Keeping one direction of a positive remainder for a well between two plateaus

(a) A particle on the line has H = −d²/dx² + V with V = −(1/2) tanh³x + 12 tanh²x − 2 tanh x (ħ²/2m = 1). E₀ is its lowest energy. Compare V with a solvable potential, then improve that bound by the Cauchy–Schwarz inequality.
(b) As in (a), with V = −2 tanh³x + 12 tanh²x − 2 tanh x.

Bounds are rounded outwards (lower ones down, upper ones up). Percentages come from the rounded numbers as printed.

(a) Put t = tanh x ∈ (−1, 1), so that t′ = 1 − t² and V = −t³/2 + 12t² − 2t, which tends to 29/2 on the left and 19/2 on the right.

With the Rosen–Morse potential V₀ = 12t² − 2t, H₀ has levels eₙ = 12 − (3 − n)² − 1/(3 − n)² while 3 − n > 1, and a continuum from 10. It has φ = e^(x/3) sech³x at energy e₀ = 26/9 and a gap Δ = 175/36 above it. The remainder P = V − V₀ + 1/2 is nonnegative,
  V − V₀ + 1/2 = 1/2 − t³/2 = (1 − t)[(1/2)(t + 1/2)² + 3/8] ≥ 0
and dropping it gives E₀ ≥ 26/9 − 1/2 = 43/18.

Keep instead P ≥ |Pφ⟩⟨Pφ|/⟨P⟩ and H₀ ≥ e₀ + Δ(1 − |φ⟩⟨φ|). Their sum exceeds e₀ by at least the lower eigenvalue δ of a 2 × 2 matrix on the span of φ and Pφ, with trace Δ + ⟨P²⟩/⟨P⟩ and determinant Δ⟨P⟩. Averaging over the normalized φ², (n + 6)⟨tⁿ⁺¹⟩ = n⟨tⁿ⁻¹⟩ + (2/3)⟨tⁿ⟩, so ⟨t³⟩ = 23/567 and ⟨t⁶⟩ = 3557/137781. Then
  ⟨P⟩ = ⟨−t³/2 + 1/2⟩ = −23/1134 + 1/2 = 272/567
  ⟨P²⟩ = ⟨t⁶/4 − t³/2 + 1/4⟩ = 3557/551124 − 23/1134 + 1/4 = 32540/137781
  trace = 175/36 + (32540/137781)/(272/567) = 22115/4131 and determinant = 1700/729
so E₀ ≥ 43/18 + δ = 43/18 + 22115/8262 − √((22115/8262)² − 1700/729) > 2.86723. From above, φ itself gives E₀ ≤ 43/18 + 272/567 = 3253/1134 < 2.86861.

So 2.86723 ≤ E₀ ≤ 2.86861, a gap of 0.047% of the zero-point energy (2.95). Numerically (uncertified) E₀ ≈ 2.867435. On the same scale the lower bounds 2.38888 and 2.86723 miss it by 16% and 0.0069%, and the upper by 0.040%. The projection recovers 99.96% of what dropping P lost.

(b) Put t = tanh x ∈ (−1, 1), so that t′ = 1 − t² and V = −2t³ + 12t² − 2t, which tends to 16 on the left and 8 on the right.

With the Rosen–Morse potential V₀ = 12t² − 3t, H₀ has levels eₙ = 12 − (3 − n)² − (9/4)/(3 − n)² while 3 − n > √6/2, and a continuum from 9. It has φ = e^(x/2) sech³x at energy e₀ = 11/4 and a gap Δ = 75/16 above it. The remainder P = V − V₀ + 1 is nonnegative,
  V − V₀ + 1 = −2t³ + t + 1 = (1 − t)[2(t + 1/2)² + 1/2] ≥ 0
and dropping it gives E₀ ≥ 11/4 − 1 = 7/4.

Averaging over the normalized φ², (n + 6)⟨tⁿ⁺¹⟩ = n⟨tⁿ⁻¹⟩ + ⟨tⁿ⟩, so ⟨t⟩ = 1/6, ⟨t²⟩ = 1/6, ⟨t³⟩ = 1/16, ⟨t⁴⟩ = 1/16 and ⟨t⁶⟩ = 1/32. Then
  ⟨P⟩ = ⟨−2t³ + t + 1⟩ = −1/8 + 1/6 + 1 = 25/24
  ⟨P²⟩ = ⟨4t⁶ − 4t⁴ − 4t³ + t² + 2t + 1⟩ = 1/8 − 1/4 − 1/4 + 1/6 + 1/3 + 1 = 9/8
  trace = 75/16 + (9/8)/(25/24) = 2307/400 and determinant = 625/128
so E₀ ≥ 7/4 + δ = 7/4 + 2307/800 − √((2307/800)² − 625/128) > 2.7808. From above, φ itself gives E₀ ≤ 7/4 + 25/24 = 67/24 < 2.7917.

So 2.7808 ≤ E₀ ≤ 2.7917, a gap of 0.38% of the zero-point energy (2.87). Numerically (uncertified) E₀ ≈ 2.78773. On the same scale the lower bounds 1.7500 and 2.7808 miss it by 36% and 0.24%, and the upper by 0.14%. The projection recovers 99.3% of what dropping P lost.